Rydberg blockade on a 15-site patch of the maple-leaf lattice, at detuning Δ = 0

15 atoms sit on a triangular grid of spacing 1 (dots are empty):
   1   2   3   4   5
 6   7   8   9   .
   .   .  10  11   .
 .   .  12  13   .
   .  14  15   .   .
A radius of 1.3 blockades 26 pairs. No such pair may be doubly excited. In units of half the Rabi frequency, H = −Σ σˣᵢ − Δk on the allowed configurations, where k counts excited atoms and Δ = 0. Bound the lowest energy E₀.

Bounds, including those on Hψ/ψ, ⟨k⟩ and the cliques' levels, are rounded outwards (lower ones down, upper ones up). Widths come from the printed bounds.

Keeping the blockade only inside the cliques {1,6,7}, {2}, {3,8,9}, {4,5}, {10,11,13}, {12,14,15} enlarges the space, which can only lower the energy. Each clique is then a superatom whose drive grows as √size, with lowest level −√3 > −1.733, −√2 > −1.415 and −√1 = −1, so E₀ ≥ −4×1.733 − 1.415 − 1 = −9.347.

Off-diagonal elements are ≤ 0, so E₀ ≥ min Hψ/ψ for any ψ > 0 (Barta). The N(k) configurations with k excitations leave at most F(k) atoms free to be excited. Take ψ = 0.62ᵏ. Then Hψ/ψ (last column) is lowest for an excited set that leaves the most free:
k | N | such a set | its free atoms | F | −k/0.62 − 0.62F ≥
0 | 1 | {} | {1…15} | 15 | −9.3
1 | 15 | {5} | {1,2,3,6…15} | 13 | −9.68
2 | 79 | {5,6} | {2,3,8…15} | 10 | −9.43
3 | 179 | {2,5,6} | {9…15} | 7 | −9.18
4 | 170 | {2,5,6,9} | {12,13,14,15} | 4 | −8.94
5 | 55 | {2,5,6,9,13} | {14} | 1 | −8.69
6 | 1 | {2,5,6,9,13,14} | {} | 0 | −9.68
So this ψ gives E₀ ≥ −9.68. From above, ψ = 0.55ᵏ weights the rows by N×0.3025ᵏ ≈ 1, 4.54, 7.23, 4.95, 1.42, 0.139, 0.000766. The unrounded weights give ⟨k⟩ ≥ 2.0873, so E₀ ≤ −(2/0.55)⟨k⟩ ≤ −7.59.

Now let ψ be any function of k. Barta gives E₀ ≥ −9.23 if every ratio r(k) = ψ(k+1)/ψ(k) has F(k)r(k) ≤ 9.23 − k/r(k−1). Rounding each down:
  r(0) = 9.23/15 → 0.6153
  r(1) = (9.23 − 1/0.6153)/13 → 0.5849
  r(2) = (9.23 − 2/0.5849)/10 → 0.581
  r(3) = (9.23 − 3/0.581)/7 → 0.5809
  r(4) = (9.23 − 4/0.5809)/4 → 0.586
  r(5) = (9.23 − 5/0.586)/1 → 0.6975
and finally 9.23 − 6/0.6975 ≈ 0.63 ≥ 0. This is a tridiagonal eigenproblem with squared off-diagonals (k+1)F(k) = 15, 26, 30, 28, 20, 6. Rayleigh's upper bound replaces F(k) by its mean (k+1)N(k+1)/N(k), giving 15, 2²×79/15 ≈ 21.1, 3²×179/79 ≈ 20.4, 4²×170/179 ≈ 15.2, 5²×55/170 ≈ 8.09, 6²×1/55 ≈ 0.655.

Or each excited atom brings its own factor:
atoms | neighbours | factor | true occupation ≈
5 | 5: {4} | 0.83 | 0.36
6 | 6: {1,7} | 0.65 | 0.26
14 | 14: {12,15} | 0.65 | 0.25
1 | 1: {2,6,7} | 0.57 | 0.13
4 | 4: {3,5,9} | 0.57 | 0.11
11 | 11: {9,10,13} | 0.57 | 0.21
15 | 15: {12,13,14} | 0.54 | 0.13
2 | 2: {1,3,7,8} | 0.65 | 0.13
3 | 3: {2,4,8,9} | 0.51 | 0.14
7 | 7: {1,2,6,8} | 0.51 | 0.08
12 | 12: {10,13,14,15} | 0.54 | 0.09
13 | 13: {10,11,12,15} | 0.65 | 0.12
8 | 8: {2,3,7,9,10} | 0.57 | 0.11
9 | 9: {3,4,8,10,11} | 0.65 | 0.08
10 | 10: {8,9,11,12,13} | 0.51 | 0.08
Of the 500 configurations, none is worse than the first of these three:
  none excited, all free: −4×0.57 − 5×0.65 − 3×0.51 − 0.83 − 2×0.54 ≥ −8.970
  {3,5,7,10,15} excited, none free: −3/0.51 − 1/0.83 − 1/0.54 ≥ −8.940
  {2,5,6,9,13,14} excited, none free: −5/0.65 − 1/0.83 ≥ −8.898
So E₀ ≥ −8.970, against −9.68 with one factor.

Barta's and Rayleigh's bounds, each optimized separately, with parameters counted after symmetry and widths relative to the 7.7727 that driving provably gains:
  ψ(k), from the two tridiagonal eigenvalues (6 parameters): [−9.2272, −7.6046], 21%
  a factor per excited atom (15 parameters): [−8.9345, −7.7429], 15%
  × a function of k (20 parameters): [−8.4914, −7.7474], 9.6%
  × a factor per free atom (32 parameters, 0.1 s): [−7.8832, −7.7712], 1.4%
  × pair factors at distance 2 in the blockade graph (50 parameters, 0.2 s): [−7.8392, −7.7715], 0.87%
  eigenvector (all 500 configurations): [−7.7728, −7.7727]

Elsewhere ψ(k) gives [−3.34, −3.07] at Δ = −4, [−16.15, −13.60] at Δ = 2 and [−120.31, −120.03] at Δ = 20. For large Δ the ends approach −6Δ − 6/Δ and −6Δ − 0.655/Δ.